Order of two Bloch levels at R in a tetragonal lattice with space group P4₂/mnm

A particle in the infinite continuum has H = −∇² + V, with

V = 0.2 C₁ − 0.6 C₂
C₁ = cos x cos z + cos y cos z
C₂ = sin x sin y cos z

The coordinates are the phases bᵢ·r of the cell's reciprocal basis, so ∇² = ∂x² + ∂y² + 0.75∂z², with energies in units of ħ²b₁²/2m. Reciprocal vectors G = (h, j, l) have integer entries, and |G|² = h² + j² + 0.75l².

At Bloch vector k = (1/2, 0, 1/2), sector A is odd under (x, y, z) → (x + π, −y + π, z + π) and (−x, −y, −z). Sector B is odd under (x + π, −y + π, z + π) and (−x + π, y + π, −z + π). Bound their lowest levels, E_A and E_B, and Δ = E_B − E_A.

Bounds and percentage ranges are rounded outwards (lower limits down, upper ones up). Percentages and bounds on Δ come from the printed numbers.

Term by term V ≥ −(0.2×2 + 0.6×1) = −1, and subdividing the cell proves V ≥ v = −0.667.

Sector A has symmetrized waves of kinetic energy 0.4375, 1.4375, 1.4375, …, of which 16 are needed.

function | kinetic energy t | mean square
f₁ = sin(x/2 + z/2) | 0.4375 | 1/2
f₂ = cos(x/2 + z/2) sin y | 1.4375 | 1/4
f₃ = sin(x/2 − z/2) cos y | 1.4375 | 1/4
f₄ = sin(x/2 − 3z/2) | 1.9375 | 1/2
f₅ = sin(3x/2 − z/2) | 2.4375 | 1/2
f₆ = sin(x/2 + 3z/2) cos y | 2.9375 | 1/4
f₇ = cos(x/2 − 3z/2) sin y | 2.9375 | 1/4
f₈ = cos(3x/2 − z/2) sin y | 3.4375 | 1/4
f₉ = sin(3x/2 + 3z/2) | 3.9375 | 1/2
f₁₀ = sin(x/2 + z/2) cos 2y | 4.4375 | 1/4
f₁₁ = cos(x/2 − z/2) sin 2y | 4.4375 | 1/4
f₁₂ = cos(3x/2 + 3z/2) sin y | 4.9375 | 1/4
f₁₃ = cos(x/2 + 3z/2) sin 2y | 5.9375 | 1/4
f₁₄ = sin(x/2 − 3z/2) cos 2y | 5.9375 | 1/4
f₁₅ = sin(3x/2 − z/2) cos 2y | 6.4375 | 1/4
f₁₆ = sin(3x/2 + 3z/2) cos 2y | 7.9375 | 1/4

C₁f₁ = −(1/4) f₁ + (1/2) f₃ − (1/4) f₄ + (1/4) f₅ + (1/2) f₆ + (1/4) f₉
C₂f₁ = (1/4) f₂ + (1/4) f₇ − (1/4) f₈ − (1/4) f₁₂
Vf₁ = −0.05 f₁ − 0.15 f₂ + 0.1 f₃ − 0.05 f₄ + 0.05 f₅ + 0.1 f₆ − 0.15 f₇ + 0.15 f₈ + 0.05 f₉ + 0.15 f₁₂
C₁f₂ = (1/4) f₂ + (1/4) f₇ + (1/4) f₈ + (1/4) f₁₁ + (1/4) f₁₂ + (1/4) f₁₃
C₂f₂ = (1/8) f₁ + (1/8) f₄ + (1/8) f₅ + (1/8) f₉ − (1/8) f₁₀ − (1/8) f₁₄ − (1/8) f₁₅ − (1/8) f₁₆
Vf₂ = −0.075 f₁ + 0.05 f₂ − 0.075 f₄ − 0.075 f₅ + 0.05 f₇ + 0.05 f₈ − 0.075 f₉ + 0.075 f₁₀ + 0.05 f₁₁ + 0.05 f₁₂ + 0.05 f₁₃ + 0.075 f₁₄ + 0.075 f₁₅ + 0.075 f₁₆

So f₁ has energy θ = 0.4375 − 0.05 = 0.3875, and squared couplings (after normalization) w₂ = 0.15²/2 = 0.01125, w₃ = 0.1²/2 = 0.005, w₄ = 0.05² = 0.0025, w₅ = 0.05² = 0.0025, w₆ = 0.1²/2 = 0.005, w₇ = 0.15²/2 = 0.01125, w₈ = 0.15²/2 = 0.01125, w₉ = 0.05² = 0.0025 and w₁₂ = 0.15²/2 = 0.01125. Orthogonal to f₁ and f₂, H ≥ t + v ≥ 1.4375 − 0.667 = 0.7705. So E = 0.3442 is a lower bound if the Schur complement of H − E on f₁ and f₂ is nonnegative. Each other function lowers that by at most the product of its couplings over t + v − E, which leaves 1/2 × [[a, b], [b, c]], with
a = 0.0433 − 0.005/0.4263 − 0.0025/0.9263 − 0.0025/1.4263 − 0.01625/1.9263 − 0.01125/2.4263 − 0.0025/2.9263 − 0.01125/3.9263 ≥ 0.01032
c = 0.57165 − 0.005625/0.9263 − 0.005625/1.4263 − 0.00125/1.9263 − 0.00125/2.4263 − 0.005625/2.9263 − 0.0040625/3.4263 − 0.00125/3.9263 − 0.0040625/4.9263 − 0.0028125/5.4263 − 0.0028125/6.9263 ≥ 0.55529
|b| = |−0.075 − 0.00375/0.9263 + 0.00375/1.4263 + 0.00375/1.9263 − 0.00375/2.4263 + 0.00375/2.9263 − 0.00375/3.9263| ≤ 0.0757
As a > 0 and ac ≥ b², E_A ≥ 0.3442. From above, f₁ + u f₂ has energy (0.3875 − 0.15 u + 0.74375 u²)/(1 + 0.5 u²), and u = 0.14 gives E_A ≤ 0.3774.

Sector B starts at t = 0.4375, 1.4375, 1.4375, …, of which 16 are needed.

function | t | mean square
g₁ = cos(x/2 + z/2) | 0.4375 | 1/2
g₂ = sin(x/2 + z/2) sin y | 1.4375 | 1/4
g₃ = cos(x/2 − z/2) cos y | 1.4375 | 1/4
g₄ = cos(x/2 − 3z/2) | 1.9375 | 1/2
g₅ = cos(3x/2 − z/2) | 2.4375 | 1/2
g₆ = cos(x/2 + 3z/2) cos y | 2.9375 | 1/4
g₇ = sin(x/2 − 3z/2) sin y | 2.9375 | 1/4
g₈ = sin(3x/2 − z/2) sin y | 3.4375 | 1/4
g₉ = cos(3x/2 + 3z/2) | 3.9375 | 1/2
g₁₀ = cos(x/2 + z/2) cos 2y | 4.4375 | 1/4
g₁₁ = sin(x/2 − z/2) sin 2y | 4.4375 | 1/4
g₁₂ = sin(3x/2 + 3z/2) sin y | 4.9375 | 1/4
g₁₃ = sin(x/2 + 3z/2) sin 2y | 5.9375 | 1/4
g₁₄ = cos(x/2 − 3z/2) cos 2y | 5.9375 | 1/4
g₁₅ = cos(3x/2 − z/2) cos 2y | 6.4375 | 1/4
g₁₆ = cos(3x/2 + 3z/2) cos 2y | 7.9375 | 1/4

C₁g₁ = (1/4) g₁ + (1/2) g₃ + (1/4) g₄ + (1/4) g₅ + (1/2) g₆ + (1/4) g₉
C₂g₁ = (1/4) g₂ + (1/4) g₇ + (1/4) g₈ + (1/4) g₁₂
Vg₁ = 0.05 g₁ − 0.15 g₂ + 0.1 g₃ + 0.05 g₄ + 0.05 g₅ + 0.1 g₆ − 0.15 g₇ − 0.15 g₈ + 0.05 g₉ − 0.15 g₁₂
C₁g₂ = −(1/4) g₂ − (1/4) g₇ + (1/4) g₈ + (1/4) g₁₁ + (1/4) g₁₂ + (1/4) g₁₃
C₂g₂ = (1/8) g₁ + (1/8) g₄ − (1/8) g₅ − (1/8) g₉ − (1/8) g₁₀ − (1/8) g₁₄ + (1/8) g₁₅ + (1/8) g₁₆
Vg₂ = −0.075 g₁ − 0.05 g₂ − 0.075 g₄ + 0.075 g₅ − 0.05 g₇ + 0.05 g₈ + 0.075 g₉ + 0.075 g₁₀ + 0.05 g₁₁ + 0.05 g₁₂ + 0.05 g₁₃ + 0.075 g₁₄ − 0.075 g₁₅ − 0.075 g₁₆

Here θ = 0.4375 + 0.05 = 0.4875, and w₂ = 0.15²/2 = 0.01125, w₃ = 0.1²/2 = 0.005, w₄ = 0.05² = 0.0025, w₅ = 0.05² = 0.0025, w₆ = 0.1²/2 = 0.005, w₇ = 0.15²/2 = 0.01125, w₈ = 0.15²/2 = 0.01125, w₉ = 0.05² = 0.0025 and w₁₂ = 0.15²/2 = 0.01125. Keeping g₁ and g₂, with E = 0.438 below 1.4375 − 0.667:
a = 0.0495 − 0.005/0.3325 − 0.0025/0.8325 − 0.0025/1.3325 − 0.01625/1.8325 − 0.01125/2.3325 − 0.0025/2.8325 − 0.01125/3.8325 ≥ 0.01207
c = 0.47475 − 0.005625/0.8325 − 0.005625/1.3325 − 0.00125/1.8325 − 0.00125/2.3325 − 0.005625/2.8325 − 0.0040625/3.3325 − 0.00125/3.8325 − 0.0040625/4.8325 − 0.0028125/5.3325 − 0.0028125/6.8325 ≥ 0.45724
|b| = |−0.075 + 0.00375/0.8325 − 0.00375/1.3325 − 0.00375/1.8325 + 0.00375/2.3325 − 0.00375/2.8325 + 0.00375/3.8325| ≤ 0.0741
As a > 0 and ac ≥ b², E_B ≥ 0.438. From above, g₁ + u g₂ has energy (0.4875 − 0.15 u + 0.69375 u²)/(1 + 0.5 u²), and u = 0.16 gives E_B ≤ 0.4752.

So far 0.0606 ≤ Δ ≤ 0.131, which already puts A lower. Now let P project on a sector's n functions of least kinetic energy, listed above or not. Ritz's upper bound ignores the rest. Schur's lower bound keeps the couplings to them, but lowers V to −0.667 among them. Aronszajn's lowers W = V + 0.667 ≥ 0 to WP(PWP)⁻¹PW, and also bounds the second level, which Temple's inequality needs.

sector | n | Ritz (upper) | Schur | Aronszajn | Temple | (upper − best lower)/splitting | time
A | 1 | 0.388 | 0.329 | 0.334 | 0.224 | 55% | 5 ms
A | 3 | 0.373 | 0.349 | 0.350 | 0.317 | 23% | 6 ms
A | 7 | 0.3632 | 0.3536 | 0.3539 | 0.3354 | 9.4% | 8 ms
A | 19 | 0.355496 | 0.355406 | 0.355408 | 0.354942 | 0.089% | 8 ms
A | 46 | 0.3554170 | 0.3554152 | 0.3554152 | 0.3553983 | 0.0018% | 16 ms
B | 1 | 0.488 | 0.419 | 0.424 | 0.266 | 65% | 7 ms
B | 3 | 0.471 | 0.448 | 0.449 | 0.408 | 22% | 7 ms
B | 7 | 0.4607 | 0.4526 | 0.4527 | 0.4341 | 8.1% | 7 ms
B | 19 | 0.454190 | 0.454095 | 0.454096 | 0.453534 | 0.095% | 9 ms
B | 46 | 0.4541053 | 0.4541036 | 0.4541036 | 0.4540845 | 0.0017% | 18 ms

Hence 0.0986866 ≤ Δ ≤ 0.0986901, and A is lower. Among all the levels at this k (uncertified), E_A is shared by bands 1 and 2 and E_B is shared by bands 3 and 4.

First-order perturbation theory gives Δ = 0.1. Second order gives 0.3875 − 0.01625/1 − 0.0025/1.5 − 0.0025/2 − 0.01625/2.5 − 0.01125/3 − 0.0025/3.5 − 0.01125/4.5 ≈ 0.354869 for A, which is provably too low, by 0.55% to 0.56% of |Δ|. For B it gives 0.4875 − 0.01625/1 − 0.0025/1.5 − 0.0025/2 − 0.01625/2.5 − 0.01125/3 − 0.0025/3.5 − 0.01125/4.5 ≈ 0.454869, which is provably too high, by 0.77% to 0.78% of |Δ|.

Against E_A ≈ 0.35542, at n = 7 the Ritz value, 0.36311, is 0.00769 too high and the Schur bound, 0.35369, is 0.00173 too low. The omitted part of the state has mean kinetic energy 3.9 and mean potential −0.04 (uncertified), where the bound assumes −0.667. Giving every omitted function the least of their kinetic energies, 3.4375, makes the Schur bound 0.35152, which multiplies its error by 2.3. Using the floor −1 instead makes the Schur bound 0.35243, which multiplies its error by 1.7.